Rotating before bounding: six Pauli strings on three qubits

Each site has a spin ½ with Pauli matrices X, Y, Z, and a string is a product of these. Enclose the lowest eigenvalue E₀ of
  (a) H = 2Y₂ + 2Z₁X₂ + Z₁Z₂ + Z₁Y₃ + 2X₂Z₃ − Z₁Y₂Z₃
  (b) H = −3Y₂ − 2Z₁X₂ + 3Z₁Z₂ + Z₁Y₃ − X₂Z₃ + 3Z₁Y₂Z₃
  (c) H = −2Y₂ + Z₁X₂ − 3Z₁Z₂ + Z₁Y₃ + 3X₂Z₃ − 2Z₁Y₂Z₃

Bounds, including intermediate ones, are rounded outwards (lower ones down, upper ones up). Percentages come from the rounded numbers as printed.

(a) A sum Σ aP of mutually anticommuting strings squares to Σ a², so it is at least −√(Σ a²). Splitting the terms into such groups,
  2Z₁X₂ + Z₁Z₂ + 2Y₂ ≥ −√(4 + 1 + 4) = −3
  2X₂Z₃ − Z₁Y₂Z₃ + Z₁Y₃ ≥ −√(4 + 1 + 1) = −√6
and E₀ ≥ −3 − √6 ≥ −5.4495.

A unitary U = exp(iθG/2) keeps the spectrum but changes this bound, so G and θ can be chosen to improve it. A string P that anticommutes with G becomes U†PU = cP + i·sPG, where c = cos θ and s = sin θ. G = Z₁Z₂ with c = 0.6, s = −0.8 sends
  2Y₂ → 1.2Y₂ + 1.6Z₁X₂, 2Z₁X₂ → 1.2Z₁X₂ − 1.6Y₂, 2X₂Z₃ → 1.2X₂Z₃ − 1.6Z₁Y₂Z₃, −Z₁Y₂Z₃ → −0.6Z₁Y₂Z₃ − 0.8X₂Z₃
and gives H′ = −0.4Y₂ + 2.8Z₁X₂ + Z₁Z₂ + Z₁Y₃ + 0.4X₂Z₃ − 2.2Z₁Y₂Z₃.
G = Z₁X₂ with c = 0.96, s = −0.28 sends
  −0.4Y₂ → −0.384Y₂ + 0.112Z₁Z₂, Z₁Z₂ → 0.96Z₁Z₂ + 0.28Y₂, −2.2Z₁Y₂Z₃ → −2.112Z₁Y₂Z₃ + 0.616Z₂Z₃
and gives H″ = −0.104Y₂ + 1.072Z₁Z₂ + 2.8Z₁X₂ + Z₁Y₃ + 0.4X₂Z₃ − 2.112Z₁Y₂Z₃ + 0.616Z₂Z₃.

Grouping again,
  2.8Z₁X₂ + 1.072Z₁Z₂ − 2.112Z₁Y₂Z₃ ≥ −3.668
  −0.104Y₂ ≥ −0.104
  0.4X₂Z₃ + 0.616Z₂Z₃ + Z₁Y₃ ≥ −1.241
so E₀ ≥ −5.013.

For an upper bound, use the original H and take these blocks side by side (unnormalized, with Z = 1 on ↑):
  |↓⟩ on site 1, with ⟨Z₁⟩ = −1
  (1 − 2i)|↑↑⟩ + 4|↑↓⟩ + (−1 − i)|↓↑⟩ + (3 − i)|↓↓⟩ on sites 2 and 3, with ⟨X₂⟩ = 26/33, ⟨Y₂⟩ = −14/33, ⟨Z₂⟩ = 3/11, ⟨Y₃⟩ = 8/11, ⟨X₂Z₃⟩ = −2/3, ⟨Y₂Z₃⟩ = 2/33
A term's mean is the product of its parts' means in the blocks. This gives ⟨H⟩ = 2·(−14/33) + 2·(−1)·(26/33) + (−1)·(3/11) + (−1)·(8/11) + 2·(−2/3) − (−1)·(2/33) = −155/33 ≤ −4.6969.

Hence −5.013 ≤ E₀ ≤ −4.6969, a gap of 6.7% of the trial energy's depth below the spectrum's mean (at 0). Numerically (uncertified) E₀ ≈ −4.7129, so the lower bound has 95% of the slack.

(b) Grouping the terms,
  −2Z₁X₂ + 3Z₁Z₂ − 3Y₂ ≥ −√(4 + 9 + 9) = −√22
  −X₂Z₃ + 3Z₁Y₂Z₃ + Z₁Y₃ ≥ −√(1 + 9 + 1) = −√11
and E₀ ≥ −√11 − √22 ≥ −8.0071.

G = Z₁Z₂ with c = 0.6, s = −0.8 sends
  −3Y₂ → −1.8Y₂ − 2.4Z₁X₂, −2Z₁X₂ → −1.2Z₁X₂ + 1.6Y₂, −X₂Z₃ → −0.6X₂Z₃ + 0.8Z₁Y₂Z₃, 3Z₁Y₂Z₃ → 1.8Z₁Y₂Z₃ + 2.4X₂Z₃
and gives H′ = −0.2Y₂ − 3.6Z₁X₂ + 3Z₁Z₂ + Z₁Y₃ + 1.8X₂Z₃ + 2.6Z₁Y₂Z₃.
G = Z₁Y₂Z₃ with c = 0.96, s = −0.28 sends
  −3.6Z₁X₂ → −3.456Z₁X₂ − 1.008Z₂Z₃, 3Z₁Z₂ → 2.88Z₁Z₂ − 0.84X₂Z₃, Z₁Y₃ → 0.96Z₁Y₃ + 0.28Y₂X₃, 1.8X₂Z₃ → 1.728X₂Z₃ + 0.504Z₁Z₂
and gives H″ = −0.2Y₂ − 3.456Z₁X₂ − 1.008Z₂Z₃ + 3.384Z₁Z₂ + 0.888X₂Z₃ + 0.96Z₁Y₃ + 0.28Y₂X₃ + 2.6Z₁Y₂Z₃.

Grouping again,
  −3.456Z₁X₂ + 3.384Z₁Z₂ + 0.28Y₂X₃ + 2.6Z₁Y₂Z₃ ≥ −5.499
  −0.2Y₂ ≥ −0.2
  0.888X₂Z₃ − 1.008Z₂Z₃ + 0.96Z₁Y₃ ≥ −1.652
so E₀ ≥ −7.351.

For an upper bound, use the original H and take these blocks side by side:
  (1 − 4i)|↑↑⟩ + 7|↑↓⟩ on sites 1 and 2, with ⟨Z₁⟩ = 1, ⟨X₂⟩ = ⟨Z₁X₂⟩ = 7/33, ⟨Y₂⟩ = ⟨Z₁Y₂⟩ = 28/33, ⟨Z₁Z₂⟩ = −16/33
  i|↑⟩ + 5|↓⟩ on site 3, with ⟨Y₃⟩ = −5/13, ⟨Z₃⟩ = −12/13
This gives ⟨H⟩ = −3·(28/33) − 2·(7/33) + 3·(−16/33) − 5/13 − (7/33)·(−12/13) + 3·(28/33)·(−12/13) = −2987/429 ≤ −6.9627.

Hence −7.351 ≤ E₀ ≤ −6.9627, a gap of 5.6% of the trial energy's depth below the spectrum's mean (at 0). Numerically E₀ ≈ −7.0606, so the lower bound has 75% of the slack.

(c) Grouping the terms,
  −3Z₁Z₂ − 2Y₂ + 3X₂Z₃ ≥ −√(9 + 4 + 9) = −√22
  −2Z₁Y₂Z₃ + Z₁Y₃ ≥ −√(4 + 1) = −√5
  Z₁X₂ ≥ −1
and E₀ ≥ −1 − √5 − √22 ≥ −7.9265.

G = Y₂ with c = 0.96, s = 0.28 sends
  Z₁X₂ → 0.96Z₁X₂ − 0.28Z₁Z₂, −3Z₁Z₂ → −2.88Z₁Z₂ − 0.84Z₁X₂, 3X₂Z₃ → 2.88X₂Z₃ − 0.84Z₂Z₃
and gives H′ = −2Y₂ + 0.12Z₁X₂ − 3.16Z₁Z₂ + Z₁Y₃ + 2.88X₂Z₃ − 0.84Z₂Z₃ − 2Z₁Y₂Z₃.
G = X₂Z₃ with c = 0.96, s = 0.28 sends
  −2Y₂ → −1.92Y₂ − 0.56Z₂Z₃, −3.16Z₁Z₂ → −3.0336Z₁Z₂ + 0.8848Z₁Y₂Z₃, Z₁Y₃ → 0.96Z₁Y₃ − 0.28Z₁X₂X₃, −0.84Z₂Z₃ → −0.8064Z₂Z₃ + 0.2352Y₂, −2Z₁Y₂Z₃ → −1.92Z₁Y₂Z₃ − 0.56Z₁Z₂
and gives H″ = −1.6848Y₂ − 1.3664Z₂Z₃ + 0.12Z₁X₂ − 3.5936Z₁Z₂ − 1.0352Z₁Y₂Z₃ + 0.96Z₁Y₃ − 0.28Z₁X₂X₃ + 2.88X₂Z₃.

Grouping again,
  0.12Z₁X₂ ≥ −0.12
  −3.5936Z₁Z₂ − 1.6848Y₂ − 0.28Z₁X₂X₃ + 2.88X₂Z₃ ≥ −4.912
  −1.3664Z₂Z₃ − 1.0352Z₁Y₂Z₃ + 0.96Z₁Y₃ ≥ −1.965
so E₀ ≥ −6.997.

For an upper bound, use the original H and take the state:
  7|↑↑↑⟩ − 2i|↑↑↓⟩ + (−3 + 3i)|↑↓↑⟩ on sites 1, 2 and 3, with ⟨Y₂⟩ = ⟨Z₁Y₂Z₃⟩ = 42/71, ⟨Z₁X₂⟩ = ⟨X₂Z₃⟩ = −42/71, ⟨Z₁Z₂⟩ = 35/71, ⟨Z₁Y₃⟩ = −28/71
This gives ⟨H⟩ = −2·(42/71) − 42/71 − 3·(35/71) − 28/71 + 3·(−42/71) − 2·(42/71) = −469/71 ≤ −6.6056.

Hence −6.997 ≤ E₀ ≤ −6.6056, a gap of 5.9% of the trial energy's depth below the spectrum's mean (at 0). Numerically E₀ ≈ −6.6238, so the lower bound has 95% of the slack.